Casimir bounds for a Heisenberg magnet in a field on a tree of six sites

Site i has spin sᵢ and spin vector Sᵢ (ħ = 1). Enclose the lowest eigenvalue E₀ of
  (a) H = S₁·S₂ + S₂·S₃ + S₃·S₄ + S₃·S₅ + S₃·S₆ − Σᵢ Sᵢᶻ, with all spins 1/2
  (b) H = S₁·S₂ + S₂·S₃ + S₃·S₄ + S₃·S₅ + S₃·S₆ − 2Σᵢ Sᵢᶻ, with all spins 1
  (c) H = S₁·S₂ + S₂·S₃ + S₃·S₄ + S₃·S₅ + 4S₃·S₆ − (3/2)Σᵢ Sᵢᶻ, with all spins 1/2

Bounds are rounded outwards (lower ones down, upper ones up). Percentages come from the rounded numbers as printed.

(a) Giving each term its own lowest eigenvalue, E₀ ≥ −27/4. Larger blocks can do better, and the addition of angular momenta solves some of them.

If the spins of two groups of sites add up to p ≥ q, the scalar product of their spin vectors is at least −q(p + 1). Two groups of sites whose spins add up to p and q have, at total spin S, a scalar product of at least [S(S+1) − p(p+1) − q(q+1)]/2. When a block's field μ equals one of its allowed values of S, S(S+1)/2 − μS is least there. Allowing single bonds to take shares of the field, write H as the sum of the left sides in
  −S₅ᶻ ≥ −1/2
  −S₆ᶻ ≥ −1/2
  S₁·S₂ − (S₁ + S₂)ᶻ ≥ (2 − 2·(3/4))/2 − 1 = −3/4
  S₂·S₃ ≥ −(1/2)·(3/2) = −3/4
  S₃·S₄ − (S₃ + S₄)ᶻ ≥ −3/4
  S₃·S₅ ≥ −3/4
  S₃·S₆ ≥ −3/4
So E₀ ≥ −19/4 = −4.75.

Allowing stars (a site with some of its neighbours), write H as the sum of the left sides in
  S₁·S₂ − (S₁ + S₂)ᶻ ≥ −3/4
  (1/2)S₂·S₃ ≥ −(1/2)·(1/2)·(3/2) = −3/8
  (1/2)[S₃·(S₄ + S₅ + S₆) − 2(S₃ + S₄ + S₅ + S₆)ᶻ] ≥ (1/2)[(6 − 3/4 − 15/4)/2 − 4] = −13/8
  (1/2)S₃·(S₂ + S₄ + S₅ + S₆) ≥ −(1/2)·(1/2)·3 = −3/4
The shared terms add up: 1/2 + 1/2 = 1 for S₂·S₃, S₃·S₄, S₃·S₅, S₃·S₆; −(1/2)·2 = −1 for S₃ᶻ, S₄ᶻ, S₅ᶻ, S₆ᶻ. So E₀ ≥ −7/2 = −3.5.

For an upper bound, take the state with
  S₂ + S₄ + S₅ + S₆ (spin 2) and S₃ coupled to spin 3/2 up, with scalar product −3/2 and ⟨S₂ᶻ⟩ = ⟨S₄ᶻ⟩ = ⟨S₅ᶻ⟩ = ⟨S₆ᶻ⟩ = 9/20, ⟨S₃ᶻ⟩ = −3/10
  S₁ᶻ = 1/2
In a group of sites at its largest spin p, Sᵢ acts as sᵢ/p times the group's spin, and an inner bond gives sᵢsⱼ. The moments follow from a rule: if spins p and q are coupled to total spin S with Sᶻ = S, the first has the mean z component [S(S+1) + p(p+1) − q(q+1)]/(2S + 2). A bond between separate factors of the state gives ⟨Sᵢᶻ⟩⟨Sⱼᶻ⟩. This gives ⟨H⟩ = (1/2)·(9/20) − 3/8 − 3/8 − 3/8 − 3/8 − 2 = −3.275.

Hence −3.5 ≤ E₀ ≤ −3.275, a gap of 6.9% of the trial energy's depth below the spectrum's mean (at 0). Numerically (uncertified) E₀ ≈ −3.2931, so the lower bound has 92% of the slack.

(b) Term by term, E₀ ≥ −22.

Allowing single bonds to take shares of the field, write H as the sum of the left sides in
  2(−S₄ᶻ) ≥ −2
  −S₅ᶻ ≥ −1
  −S₆ᶻ ≥ −1
  S₁·S₂ − 2(S₁ + S₂)ᶻ ≥ (6 − 2·2)/2 − 4 = −3
  S₂·S₃ ≥ −1·2 = −2
  S₃·S₄ ≥ −2
  S₃·S₅ − (S₃ + S₅)ᶻ ≥ (2 − 2·2)/2 − 1 = −2
  S₃·S₆ − (S₃ + S₆)ᶻ ≥ −2
Here −1 − 1 = −2 for S₅ᶻ, S₆ᶻ, S₃ᶻ; −1·2 = −2 for S₁ᶻ, S₂ᶻ. So E₀ ≥ −15.

Allowing stars, write H as the sum of the left sides in
  S₁·S₂ − 2(S₁ + S₂)ᶻ ≥ −3
  (2/3)S₂·S₃ ≥ −(2/3)·1·2 = −4/3
  (2/3)[S₃·(S₄ + S₅ + S₆) − 3(S₃ + S₄ + S₅ + S₆)ᶻ] ≥ (2/3)[(12 − 2 − 12)/2 − 9] = −20/3
  (1/3)S₃·(S₂ + S₄ + S₅ + S₆) ≥ −(1/3)·1·5 = −5/3
Here −1·2 = −2 for S₁ᶻ, S₂ᶻ; 2/3 + 1/3 = 1 for S₂·S₃, S₃·S₄, S₃·S₅, S₃·S₆; −(2/3)·3 = −2 for S₃ᶻ, S₄ᶻ, S₅ᶻ, S₆ᶻ. So E₀ ≥ −38/3 ≥ −12.6667.

For an upper bound, take the state with
  S₂ + S₄ + S₅ + S₆ (spin 4) and S₃ coupled to spin 3 up, with scalar product −5 and ⟨S₂ᶻ⟩ = ⟨S₄ᶻ⟩ = ⟨S₅ᶻ⟩ = ⟨S₆ᶻ⟩ = 15/16, ⟨S₃ᶻ⟩ = −3/4
  S₁ᶻ = 1
This gives ⟨H⟩ = 15/16 − 5/4 − 5/4 − 5/4 − 5/4 − 2·4 = −193/16 = −12.0625.

Hence −12.6667 ≤ E₀ ≤ −12.0625, a gap of 5.0% of the trial energy's depth below the spectrum's mean (at 0). Numerically E₀ ≈ −12.1192, so the lower bound has 91% of the slack.

(c) Term by term, E₀ ≥ −21/2.

Allowing single bonds to take shares of the field, write H as the sum of the left sides in
  (1/2)(−S₁ᶻ) ≥ −1/4
  (1/2)(−S₄ᶻ) ≥ −1/4
  (3/2)(−S₅ᶻ) ≥ −3/4
  (3/2)(−S₆ᶻ) ≥ −3/4
  S₁·S₂ − (S₁ + S₂)ᶻ ≥ (2 − 2·(3/4))/2 − 1 = −3/4
  (1/2)S₂·S₃ ≥ −(1/2)·(1/2)·(3/2) = −3/8
  (1/2)[S₂·S₃ − (S₂ + S₃)ᶻ] ≥ (1/2)[(2 − 2·(3/4))/2 − 1] = −3/8
  S₃·S₄ − (S₃ + S₄)ᶻ ≥ −3/4
  S₃·S₅ ≥ −(1/2)·(3/2) = −3/4
  4S₃·S₆ ≥ −4·(1/2)·(3/2) = −3
Here −1/2 − 1 = −3/2 for S₁ᶻ, S₄ᶻ, S₃ᶻ; −1 − 1/2 = −3/2 for S₂ᶻ; 1/2 + 1/2 = 1 for S₂·S₃. So E₀ ≥ −8.

Allowing stars, write H as the sum of the left sides in
  (1/2)(−S₁ᶻ) ≥ −1/4
  S₁·S₂ − (S₁ + S₂)ᶻ ≥ −3/4
  (5/2)S₃·S₆ ≥ −(5/2)·(1/2)·(3/2) = −15/8
  (1/2)S₃·(S₂ + S₆) ≥ −(1/2)·(1/2)·2 = −1/2
  (1/2)[S₃·(S₄ + S₅ + S₆) − 2(S₃ + S₄ + S₅ + S₆)ᶻ] ≥ (1/2)[(6 − 3/4 − 15/4)/2 − 4] = −13/8
  (3/10)S₃·(S₂ + S₄ + S₅ + S₆) ≥ −(3/10)·(1/2)·3 = −9/20
  (1/5)[S₃·(S₂ + S₄ + S₅ + S₆) − (5/2)(S₂ + S₃ + S₄ + S₅ + S₆)ᶻ] ≥ (1/5)[(35/4 − 3/4 − 6)/2 − 25/4] = −21/20
Here −1/2 − 1 = −3/2 for S₁ᶻ; −1 − (1/5)·(5/2) = −3/2 for S₂ᶻ; 5/2 + 1/2 + 1/2 + 3/10 + 1/5 = 4 for S₃·S₆; 1/2 + 3/10 + 1/5 = 1 for S₂·S₃, S₃·S₄, S₃·S₅; −(1/2)·2 − (1/5)·(5/2) = −3/2 for S₃ᶻ, S₄ᶻ, S₅ᶻ, S₆ᶻ. So E₀ ≥ −13/2 = −6.5.

For an upper bound, take the state with
  the singlet S₃·S₆ = −3/4
  S₁ᶻ = S₂ᶻ = S₄ᶻ = S₅ᶻ = 1/2
This gives ⟨H⟩ = (1/2)·(1/2) + 4·(−3/4) − (3/2)·2 = −23/4 = −5.75.

Hence −6.5 ≤ E₀ ≤ −5.75, a gap of 13% of the trial energy's depth below the spectrum's mean (at 0). Numerically E₀ ≈ −6.0053, so the lower bound has 66% of the slack.